Weighted clusters for a compass-type model on a 1/8-depleted body-centred cubic lattice, K = −1

Spins 1/2 with Pauli matrices σ = (X, Y, Z) sit on an infinite body-centred cubic lattice with 1/8 of its sites removed. Its 3D cell has seven sites (A1 to A3, B1 to B4), and B4(1,1,1) is B4 shifted by (1,1,1) cells. Each cell's 24 bonds are equivalent, with K = −1: x-bonds A1–B1, A1–B2, A1–B3, A1–B4(1,1,1), A2–B1(−1,0,0), A2–B2(0,−1,0), A2–B3(0,0,1), A2–B4, A3–B1(0,1,0), A3–B2(0,0,−1), A3–B3(−1,0,0), A3–B4; y-bonds A1–B1(0,1,0), A1–B2(1,0,0), A1–B3(0,0,1), A1–B4, A2–B1, A2–B2, A2–B3(−1,−1,0), A2–B4(0,0,1), A3–B1(−1,0,−1), A3–B2, A3–B3, A3–B4(0,1,0).
H = Σ K σᵞᵢσᵞⱼ counts each bond once. Here γ is the bond's own axis. Bound the ground-state energy per site, e.

Bounds are rounded outwards (lower ones down, upper ones up). Gaps and percentages come from the printed numbers.

Let k be the mean of ⟨σᵞσᵞ⟩ over the bonds. Then e = −(24/7)k. A symmetry that permutes the bonds' axes permutes X, Y and Z with them, by a rotation that includes time reversal if the permutation is odd. A site's half of its bonds splits by axis into anticommuting sums, with norms (2, 2) at A1 and (1.5, 1.5) at B1. Their squares add, so e ≥ −(3/7)√(2² + 2²) − (4/7)√(1.5² + 1.5²) ≥ −2.4244.

Any state bounds e from above. These repeat a unit along the given cell vectors, perhaps with commuting or disjoint gates on top, so that interval arithmetic can evaluate them on the infinite lattice.
optimized unit | repeated by | e ≤
seven unentangled spins | (1,0,0) (0,1,0) (0,0,1) | −1.7142
seven spins with 24 commuting gates exp(−iθSᶻSᶻ), one a bond, in local axes | (1,0,0) (0,1,0) (0,0,1) | −1.8348
one 15-site and one 13-site cluster | (1,2,1) (1,0,1) (1,0,−1) | −1.7766
one 14-site cluster joined by three 4-site and one 2-site gate | (1,1,2) (1,0,0) (0,1,0) | −1.8119

For Anderson's cluster bound, spread one cell's total coupling, −24 for k, over the matching terms in a cluster, to make an operator W. Averaged over its symmetry copies, ⟨W⟩ = 7e in the ground state, so e ≥ λ/7 for its lowest eigenvalue λ. The weights can be tuned, and other terms added with weights that cancel over equivalent places, since neither changes that average. These are six of 50 clusters tried with tuned weights, each the best trade-off of bound and simplicity in its size range, except IV, picked as a weaker contrast:
I, a square with one of its 19 neighbours: A1, B1, A3(0,−1,0), B4, A2
II, a square with two of its 18 neighbours: A1, B1, A2, B2, B4, B3(0,0,1)
III, a square with five of its 19 neighbours: A1, B1, A3(0,−1,0), B4, A2, B2, B2(0,−1,0), B3(0,0,1), B3(−1,−1,0)
IV, A1 with its eight neighbours: A1, B1, B2, B3, B4, B1(0,1,0), B2(1,0,0), B3(0,0,1), B4(1,1,1)
V, a square with five of its 19 neighbours and two further sites: A1, B1, A3(0,−1,0), B4, A2, B2, B2(0,−1,0), B3(0,0,1), B3(−1,−1,0), A3(0,0,1), A1(−1,−1,0)
VI, A1 with its eight neighbours and four further sites: A1, B1, B2, B3, B4, B1(0,1,0), B2(1,0,0), B3(0,0,1), B4(1,1,1), A2, A3, A2(1,1,0), A3(1,0,1)

The table has certified lower bounds on e, with the number of free weights in brackets. The gap is from a row's best bound to the best trial state's energy, relative to that energy's magnitude, 1.8348.
cluster | sites | bonds | equal weights | tuned weights | added pair terms | added four-site terms | gap | seconds
I | 5 | 6 | −2.1895 | −2.1790 (1) | −2.1790 (3) | none free | 19% | <0.1
II | 6 | 8 | −2.0996 | none free | none free | none free | 14% | <0.1
III | 9 | 14 | −2.0338 | −2.0179 (3) | −2.0106 (15) | not run | 9.6% | 0.2
IV | 9 | 8 | −2.4244 | none free | −1.9884 (3) | −1.9827 (7) | 8.1% | 0.3
V | 11 | 18 | −2.0496 | −1.9945 (4) | −1.9877 (30) | not run | 8.3% | 2
VI | 13 | 24 | −2.0130 | −1.9630 (1) | −1.9459 (6) | not run | 6.1% | 5
On VI, tuned weights close 28% of the gap from −2.0130 and added pair terms 9.6%.

Number the sites of VI from 1 to 13. Each row's terms share its weight evenly.
for | terms | equal weight | mean in a ground state of that W | tuned weight
k | 1–2, 1–3, 1–4, 1–5, 1–6, 1–7, 1–8, 1–9 | −8 | 0.505 | −13.6
k | 2–10, 2–13, 3–10, 3–11, 4–11, 4–12, 5–10, 5–11, 6–11, 6–12, 7–12, 7–13, 8–10, 8–13, 9–12, 9–13 | −16 | 0.628 | −10.4
Equal weights let k be 0.505 on 1–2 but 0.628 on the equivalent 2–10. Tuning gives these two terms the weights −1.7 and −0.65, and both means become 0.573 in a mixture of the tuned W's lowest states. With these rounded weights, interval Cholesky factorization proves W ≥ −13.7409, so e ≥ −1.9630.

That optimum still tells apart operators that the lattice makes equivalent. Added terms equalize the set below, the best of up to four tried, using one of the five further free weights.
added terms | mean beforehand | weight
X₂X₃, X₂X₉, X₃X₄, X₄X₉, Y₅Y₆, Y₆Y₇, Y₇Y₈, Y₅Y₈ | 0.573 | 3
X₅X₆, X₆X₇, X₇X₈, X₅X₈, Y₂Y₃, Y₂Y₉, Y₃Y₄, Y₄Y₉ | 0.506 | −3
The two earlier weights are now −20, −4. With this rounding, W ≥ −13.6212, so e ≥ −1.9459, a gain of 0.0171.

So −1.9459 ≤ e ≤ −1.8348, which is 0.1206 to 0.2317 below the unentangled state's −1.7142. Diagonalizing 14 sites with periods (1,1,0) (1,0,1) (0,1,1) gives an uncertified −1.9002.